Counting the bound states of the well r²/(1 + r²)³

In the continuum in three dimensions, H = −∇² + V(r) (ħ = 1, mass ½), with V(r) = −600r²/(1 + r²)³. For E = 0, −30 and −50, limit the number N(ℓ) of levels below E with angular momentum ℓ, and the total Σ(2ℓ + 1)N(ℓ).

Limits and their constants are rounded outwards to the digits shown (lower ones down, upper ones up), before being turned into whole counts. The tables' limits and the percentages come from the printed numbers.

In t = ln r, N(ℓ) counts the levels of −d²/dt² − q below −λ², where λ = ℓ + ½ and q = r²(E − V). At E = 0, q = 600r⁴/(1 + r²)³, which peaks at r ≈ 1.4. As q ≤ 88.89 ≤ 9.5², only ℓ ≤ 8 can count (Hardy). Each nodal interval needs its own share of ∫q₊^p dt, where q₊ = max(q, 0) (Bargmann for p = 1, otherwise Glaser–Martin–Grosse–Thirring):
∫q₊ dt = 150, times 1/2, gives N ≤ 75.00/λ
∫q₊² dt = 9000, times 3/16, gives N ≤ 1688/λ³
∫q₊⁴ dt = 540000000/11 ≈ 4.9091×10⁷, times 945/8192, gives N ≤ 5663000/λ⁷
Solvable wells in t, with y ∝ r^b, give both limits. Pöschl and Teller's c + Ay/(1 + y)² has ⌈(√(A + b²/4) − 2√(λ² − c))/b − ½⌉ levels. A negative count means none. Interval arithmetic proves:
(a) Aimed at ℓ = 6, y = (r/1.5)² allows q ≥ −16.95 + 400y/(1 + y)², so N ≥ ⌈9.512 − √(λ² + 16.95)⌉.
(b) Aimed at ℓ = 0, y = (r/1.6)^(5/2) allows q ≥ −1.42 + 336y/(1 + y)², so N ≥ ⌈6.849 − 4√(λ² + 1.42)/5⌉.
(c) Aimed at ℓ = 6, y = (r/1.5)^(5/2) allows q ≤ 6.42 + 352y/(1 + y)², so N ≤ ⌈7.022 − 4√(λ² − 6.42)/5⌉ for λ² > 6.42.
(d) Aimed at ℓ = 0, y = (r/1.5)² allows q ≤ 364y/(1 + y)², so N ≤ ⌈9.053 − λ⌉.
The table has the three integral limits that depend on λ, which are to be rounded down, and the lettered ones, which are to be rounded up. Then come the range that all the limits prove, and the true N from a validated node count.
ℓ | p=1 | p=2 | p=4 | (a) | (b) | (c) | (d) | proved | N
0 | 150 | 13600 | 725000000 | 5.36 | 5.81 | none | 8.56 | 6–9 | 7
1 | 50.0 | 501 | 332000 | 5.13 | 5.31 | none | 7.56 | 6–8 | 7
2 | 30.0 | 109 | 9280 | 4.69 | 4.63 | none | 6.56 | 5–7 | 6
3 | 21.5 | 39.4 | 881 | 4.10 | 3.89 | 5.10 | 5.56 | 5–6 | 5
4 | 16.7 | 18.6 | 152 | 3.41 | 3.12 | 4.05 | 4.56 | 4–5 | 4
5 | 13.7 | 10.2 | 37.2 | 2.64 | 2.34 | 3.12 | 3.56 | 3–4 | 3
6 | 11.6 | 6.15 | 11.6 | 1.81 | 1.56 | 2.24 | 2.56 | 2–3 | 3
7 | 10.0 | 4.01 | 4.25 | 0.95 | 0.77 | 1.38 | 1.56 | 1–2 | 2
8 | 8.83 | 2.75 | 1.77 | 0.06 | −0.02 | 0.54 | 0.56 | 1 | 1
The total, 248, is bracketed by 6 + 18 + 25 + 35 + 36 + 33 + 26 + 15 + 17 = 211 and 9 + 24 + 35 + 42 + 45 + 44 + 39 + 30 + 17 = 285. For ℓ ≤ 8, Bargmann alone allows 1313, and all the integrals 1006. Numerically, as λ rises from ½, N drops at λ ≈ 1.6966, 2.9350, 4.1502, 5.3479, 6.5316, 7.7037 and 8.8661. These have Σλ ≈ 37.2311 and Σλ³ ≈ 1687.39, which are 50% and 99.96% of their Lieb–Thirring limits, 75.00 and 1688.

At E = −30, q = 600r⁴/(1 + r²)³ − 30r², which peaks at r ≈ 1.1 and vanishes at 0.244 and 1.69. As q ≤ 45.4 ≤ 7.5², only ℓ ≤ 6 can count. The integrals are about 39.867, 1329.1 and 1978800, so N ≤ 19.94/λ, 249.3/λ³ and 228300/λ⁷.
Morse's c + A(2y − y²) has ⌈(√A − √(λ² − c))/|b| − ½⌉ levels.
(a) Aimed at ℓ = 0, y = (r/1.1)^(3/2) allows q ≥ −20.49 + 62(2y − y²), so N ≥ ⌈4.749 − 2√(λ² + 20.49)/3⌉.
(b) Aimed at ℓ = 4, y = r⁴ allows q ≤ 1.43 + 188y/(1 + y)², so N ≤ ⌈2.965 − √(λ² − 1.43)/2⌉ for λ² > 1.43.
(c) Aimed at ℓ = 0, y = (r/0.97)⁴ allows q ≤ 208y/(1 + y)², so N ≤ ⌈3.141 − λ/2⌉.
ℓ | p=1 | p=2 | p=4 | (a) | (b) | (c) | proved | N
0 | 39.9 | 2000 | 29300000 | 1.71 | none | 2.90 | 2–3 | 2
1 | 13.3 | 73.9 | 13400 | 1.56 | 2.52 | 2.40 | 2–3 | 2
2 | 7.98 | 15.96 | 375 | 1.30 | 1.87 | 1.90 | 2 | 2
3 | 5.70 | 5.82 | 35.5 | 0.93 | 1.33 | 1.40 | 1–2 | 2
4 | 4.44 | 2.74 | 6.11 | 0.49 | 0.80 | 0.90 | 1 | 1
5 | 3.63 | 1.50 | 1.50 | 0.0001 | 0.29 | 0.40 | 1 | 1
6 | 3.07 | 0.91 | 0.47 | −0.54 | −0.22 | −0.10 | 0 | 0
The total, 52, is bracketed by 2 + 6 + 10 + 7 + 9 + 11 = 45 and 3 + 9 + 10 + 14 + 9 + 11 = 56.

At E = −50, q = 600r⁴/(1 + r²)³ − 50r², which peaks at r ≈ 0.92 and vanishes at 0.340 and 1.33. As q ≤ 25.97 ≤ 5.5², only ℓ ≤ 4 can count. The integrals are about 18.275, 353.01 and 172550, so N ≤ 9.138/λ, 66.19/λ³ and 19910/λ⁷.
(a) Aimed at ℓ = 3, y = (r/0.92)^(5/4) allows q ≥ −50.59 + 76(2y − y²), so N ≥ ⌈6.474 − 4√(λ² + 50.59)/5⌉.
(b) Aimed at ℓ = 0, y = (r/0.96)² allows q ≥ −8.5 + 32(2y − y²), so N ≥ ⌈2.328 − √(λ² + 8.5)/2⌉.
(c) Aimed at ℓ = 3, y = (r/0.89)⁶ allows q ≤ 6.1 + 88y/(1 + y)², so N ≤ ⌈1.142 − √(λ² − 6.1)/3⌉ for λ² > 6.1.
(d) Aimed at ℓ = 0, y = (r/0.83)⁶ allows q ≤ 0.07 + 164y/(1 + y)², so N ≤ ⌈1.693 − √(λ² − 0.07)/3⌉.
ℓ | p=1 | p=2 | p=4 | (a) | (b) | (c) | (d) | proved | N
0 | 18.3 | 530 | 2550000 | 0.76 | 0.84 | none | 1.56 | 1–2 | 1
1 | 6.10 | 19.7 | 1170 | 0.65 | 0.68 | none | 1.21 | 1–2 | 1
2 | 3.66 | 4.24 | 32.7 | 0.44 | 0.40 | 1.02 | 0.87 | 1 | 1
3 | 2.62 | 1.55 | 3.10 | 0.13 | 0.05 | 0.32 | 0.53 | 1 | 1
4 | 2.04 | 0.73 | 0.54 | −0.26 | −0.36 | −0.11 | 0.20 | 0 | 0
The total, 16, is bracketed by 1 + 3 + 5 + 7 = 16 and 2 + 6 + 5 + 7 = 20.